Rydberg blockade on a triangulated polyhedron with 16 vertices, at detuning Δ = 1

Among 16 atoms, the blockaded pairs are the path 1–2–…–16, 1–4, 1–7, 2–4, 2–5, 2–6, 2–7, 3–5, 4–7, 4–8, 5–8, 5–15, 6–9, 6–10, 6–15, 7–9, 8–15, 8–16, 9–12, 9–16, 10–12, 10–14, 10–15, 11–14, 12–14, 12–16, 13–16, 14–16. No such pair may be doubly excited. In units of half the Rabi frequency, H = −Σ σˣᵢ − Δk on the allowed configurations, where k counts excited atoms and Δ = 1. Bound the lowest energy E₀.

Bounds, including those on Hψ/ψ, ⟨k⟩ and the cliques' levels, are rounded outwards (lower ones down, upper ones up). Widths come from the printed bounds.

Keeping the blockade only inside the cliques {1}, {2,3,4,5}, {6,7,9}, {8,15,16}, {10,11,12,14}, {13} enlarges the space, which can only lower the energy. Each clique is then a superatom whose drive grows as √size, with lowest level −(1 + √(1 + 4×4))/2 > −2.562, −(1 + √(1 + 4×3))/2 > −2.303 and −(1 + √(1 + 4×1))/2 > −1.619, so E₀ ≥ −2×2.562 − 2×2.303 − 2×1.619 = −12.968.

Off-diagonal elements are ≤ 0, so E₀ ≥ min Hψ/ψ for any ψ > 0 (Barta). The N(k) configurations with k excitations leave at most F(k) atoms free to be excited. Take ψ = 0.83ᵏ. Then Hψ/ψ (last column) is lowest for an excited set that leaves the most free:
k | N | such a set | its free atoms | F | −k/0.83 − k − 0.83F ≥
0 | 1 | {} | {1…16} | 16 | −13.28
1 | 16 | {1} | {3,5,6,8…16} | 12 | −12.17
2 | 78 | {1,3} | {6,8…16} | 10 | −12.71
3 | 132 | {1,3,6} | {8,11,12,13,14,16} | 6 | −11.6
4 | 80 | {1,3,6,8} | {11,12,13,14} | 4 | −12.14
5 | 20 | {1,3,6,8,11} | {13} | 1 | −11.86
6 | 2 | {1,3,6,8,11,13} | {} | 0 | −13.23
So this ψ gives E₀ ≥ −13.28. From above, ψ = 0.95ᵏ weights the rows by N×0.9025ᵏ ≈ 1, 14.4, 63.5, 97.0, 53.1, 12.0, 1.08. The unrounded weights give ⟨k⟩ ≥ 2.937, so E₀ ≤ −(1 + 2/0.95)⟨k⟩ ≤ −9.12.

Now let ψ be any function of k. Barta gives E₀ ≥ −12.04 if every ratio r(k) = ψ(k+1)/ψ(k) has F(k)r(k) ≤ 12.04 − k − k/r(k−1). Rounding each down:
  r(0) = 12.04/16 → 0.7525
  r(1) = (12.04 − 1 − 1/0.7525)/12 → 0.8092
  r(2) = (12.04 − 2 − 2/0.8092)/10 → 0.7568
  r(3) = (12.04 − 3 − 3/0.7568)/6 → 0.8459
  r(4) = (12.04 − 4 − 4/0.8459)/4 → 0.8278
  r(5) = (12.04 − 5 − 5/0.8278)/1 → 0.9998
and finally 12.04 − 6 − 6/0.9998 ≈ 0.039 ≥ 0. This is a tridiagonal eigenproblem with squared off-diagonals (k+1)F(k) = 16, 24, 30, 24, 20, 6. Rayleigh's upper bound replaces F(k) by its mean (k+1)N(k+1)/N(k), giving 16, 2²×78/16 ≈ 19.5, 3²×132/78 ≈ 15.2, 4²×80/132 ≈ 9.70, 5²×20/80 ≈ 6.25, 6²×2/20 ≈ 3.60.

Or each excited atom brings its own factor:
atoms | neighbours | factor | true occupation ≈
1, 3, 11, 13 | 1: {2,4,7} | 1.15 | 0.63
2, 4, 12, 14 | 2: {1,3…7} | 0.37 | 0.01
5, 7, 10, 16 | 5: {2,3,4,6,8,15} | 0.52 | 0.02
6, 8, 9, 15 | 6: {2,5,7,9,10,15} | 0.89 | 0.28
Of the 329 configurations, none is worse than the first of these three:
  {1,3,6,8,11,13} excited, none free: −6 − 4/1.15 − 2/0.89 ≥ −11.726
  none excited, all free: −4×1.15 − 4×0.37 − 4×0.52 − 4×0.89 ≥ −11.720
  {5,7,10,16} excited, none free: −4 − 4/0.52 ≥ −11.693
So E₀ ≥ −11.726, against −13.28 with one factor.

Barta's and Rayleigh's bounds, each optimized separately, with parameters counted after symmetry and widths relative to the 4.2068 that driving provably gains below −6:
  ψ(k), from the two tridiagonal eigenvalues (6 parameters): [−12.0386, −9.3279], 64%
  a factor per excited atom (4 parameters): [−11.7136, −10.1314], 38%
  × a function of k (9 parameters): [−11.1146, −10.1528], 23%
  × a factor per free atom (12 parameters): [−10.4392, −10.2016], 5.6%
  × second-neighbour pair factors (23 parameters): [−10.2716, −10.2059], 1.6%
  eigenvector (all 329 configurations): [−10.2069, −10.2068]

Elsewhere ψ(k) gives [−3.37, −3.10] at Δ = −4, [−8.98, −6.98] at Δ = 0, [−15.96, −13.69] at Δ = 2 and [−120.31, −120.17] at Δ = 20. For large Δ the ends approach −6Δ − 6/Δ and −6Δ − 3.60/Δ.